Lehmann's bounds on three ¹Σ⁺ levels of LiHe₂⁵⁺ (line with spacings R and 2R, R = 1 bohr)

Two electrons move in the continuum around fixed nuclei: Li, He(1) and He(2) lie on a line in that order, with spacings R and 2R, where R = 1. In atomic units Ĥ = h₁ + h₂ + 1/r₁₂, with h = −∇²/2 − 3/r_Li − 2/r_He(1) − 2/r_He(2). Energies omit the nuclear repulsion, 6/1 + 4/2 + 6/3 = 10. The point group is C∞v, of whose rotations about the z axis only multiples of 45° are used to sort the states. In the sector ¹Σ⁺ (totally symmetric), the levels are E₀ ≤ E₁ ≤ …, with each multiplet counted once. Enclose the lowest few together.

Energy bounds are rounded outwards (lower ones and ρ down, upper ones up), and certified gaps are rounded up. Heights above E₀ and their percentages come from the printed bounds.

The states of h below −1.6 are counted by the eigenvalues above 1 of its Birman–Schwinger kernel. Expanding that in 1518 Sturmians, with a bound on the rest, shows that eigenvalue number 18 is at most 0.977, so there are only 17: 7×σ + 4×π + δ. Gaussian orbitals |i⟩ approximate those, and 4×σ + 2×π more allow for correlation. Bounds on their residuals prove h ≥ Σ eᵢ|i⟩⟨i| − 1.6(1 − P), where P projects on all 25. These are the main ones used below, with their radius about the centre of charge, their mean inverse distance from each kind of centre (which shows where they sit) and their e:

orbital | √⟨r²⟩ | ⟨1/r_Li⟩ | ⟨1/r_He(1)⟩ | ⟨1/r_He(2)⟩ | e
1σ | 1.13 | 2.75 | 1.29 | 0.36 | −7.368
2σ | 0.948 | 1.34 | 1.99 | 0.52 | −5.065
3σ | 1.88 | 0.42 | 0.63 | 1.94 | −4.001
4σ | 2.0 | 0.80 | 0.69 | 0.42 | −2.796
5σ | 1.9 | 0.72 | 0.75 | 0.76 | −2.269
6σ | 2.4 | 0.65 | 0.66 | 0.39 | −2.200

Without repulsion a configuration has its bare energy, the sum of its e. A state with an electron outside P is only known to lie above −7.368 − 1.6 = −8.968, a ceiling on every bound from these orbitals. Bazley's projection restores part of the repulsion: by Cauchy–Schwarz, 1/r₁₂ is at least the operator that is (Q r₁₂ Q)⁻¹ on a set Q of configurations and 0 elsewhere, so that replacement lowers every level.

Alone in Q, a configuration is lifted by 1/⟨r₁₂⟩, which is less than its true ⟨1/r₁₂⟩, while the others stay at their bare energies. The lowest few are:

sector | configuration | bare | ⟨r₁₂⟩ | bare + 1/⟨r₁₂⟩ | ⟨1/r₁₂⟩
¹Σ⁺ | (1σ)² | −7.368 − 7.368 = −14.736 | 0.7809 | −13.46 | 1.74
¹Σ⁺ | 1σ 2σ | −7.368 − 5.065 = −12.433 | 1.037 | −11.47 | 1.40
¹Σ⁺ | 1σ 3σ | −7.368 − 4.001 = −11.369 | 2.695 | −11.00 | 0.451
¹Σ⁺ | 1σ 4σ | −7.368 − 2.796 = −10.164 | 1.774 | −9.60 | 0.781
¹Σ⁺ | (2σ)² | −5.065 − 5.065 = −10.130 | 1.147 | −9.26 | 1.24
¹Σ⁺ | 1σ 5σ | −7.368 − 2.269 = −9.637 | 2.091 | −9.16 | 0.706
¹Σ⁺ | 1σ 6σ | −7.368 − 2.200 = −9.568 | 2.140 | −9.10 | 0.620

That projection supplies a ρ ≤ Eₙ. Take the lowest n Ritz functions ψ of K correlated Gaussians, with upper bounds λ and residuals r = (Ĥ − λ)ψ. If their matrix of (Ĥ − x)(Ĥ − ρ) has k negative eigenvalues, then at least k levels lie between x and ρ, so Eₙ₋ₖ > x. That is Lehmann's bound. Even with half its kinetic energy, h is certified to stay above −13.4. So with T the electrons' kinetic energy and any s > 0, Ĥ + c ≥ (T + s)/2 for c = 26.8 + s/2. Dividing the product by Ĥ + c gives a weighted bound, in which (ρ + c)μ takes the place of ‖r‖² when x is near λ, for a certified μ ≥ 2⟨r|(T + s)⁻¹|r⟩. For comparison, "one by one" estimates the gap from applying that to single functions from the top down, each taking as its ρ the better of the result for the level above and Bazley's bound on it.

¹Σ⁺ has 11·12/2 (σ⊗σ) + 6·7/2 (π⊗π) + 1·2/2 (δ⊗δ) = 88 configurations. With Q made from the lowest orbitals:

orbitals | size of Q | E₀ ≥ | E₁ ≥ | E₂ ≥ | E₃ ≥
1 | 1 | −13.456 | −12.433 | −11.369 | −10.164
2 | 3 | −13.413 | −11.405 | −11.369 | −10.164
3 | 6 | −13.409 | −11.401 | −10.934 | −10.164
5 | 7 | −13.402 | −11.400 | −10.934 | −10.164
8 | 13 | −13.376 | −11.396 | −10.929 | −9.637
12 | 25 | −13.364 | −11.372 | −10.902 | −9.560
17 | 39 | −13.361 | −11.369 | −10.899 | −9.558
21 | 61 | −13.283 | −11.322 | −10.872 | −9.514
25 | 88 | −13.260 | −11.307 | −10.856 | −9.503

Take n = 3, ρ = −9.503, s = 5 and c = 29.3. In brackets is each Ritz value's gap to its weighted lower bound, with both rounded outwards:

K | λ₀ | λ₁ | λ₂ | seconds
12 | −13.043 (1.359) | −11.102 (2.735) | −10.652 (2.721) | 0.2
24 | −13.128 (0.285) | −11.199 (0.811) | −10.756 (1.109) | 0.4
48 | −13.145 (0.057) | −11.231 (0.156) | −10.791 (0.256) | 1.6
96 | −13.1493 (0.0072) | −11.236 (0.023) | −10.798 (0.037) | 4.5
192 | −13.14977 (0.00072) | −11.2377 (0.0023) | −10.7990 (0.0038) | 14
384 | −13.149820 (0.000073) | −11.23778 (0.00026) | −10.79911 (0.00048) | 56

At K = 384, the certified gaps compare with the estimates from the matrix's diagonal alone:

level | ‖r‖²/(ρ − λ) | unweighted gap | μ(ρ + c)/(ρ − λ) | weighted gap | one by one
E₀ | 0.621/3.646820 ≈ 0.17 | 0.18 | 1.33×10⁻⁵·19.797/3.646820 ≈ 7.2×10⁻⁵ | 0.000073 | 0.00013
E₁ | 0.634/1.73478 ≈ 0.37 | 0.37 | 2.19×10⁻⁵·19.797/1.73478 ≈ 0.00025 | 0.00026 | 0.00092
E₂ | 0.713/1.29611 ≈ 0.55 | 0.55 | 3.05×10⁻⁵·19.797/1.29611 ≈ 0.00047 | 0.00048 | 0.00047

level | leading configurations (uncertified) | best enclosure | height above E₀
E₀ | (1σ)² 96% | [−13.149893, −13.149820] | —
E₁ | 1σ 2σ 63%, 1σ 3σ 33% | [−11.23804, −11.23778] | [1.911780, 1.912113] (±0.0087%)
E₂ | 1σ 3σ 65%, 1σ 2σ 30% | [−10.79959, −10.79911] | [2.350230, 2.350783] (±0.012%)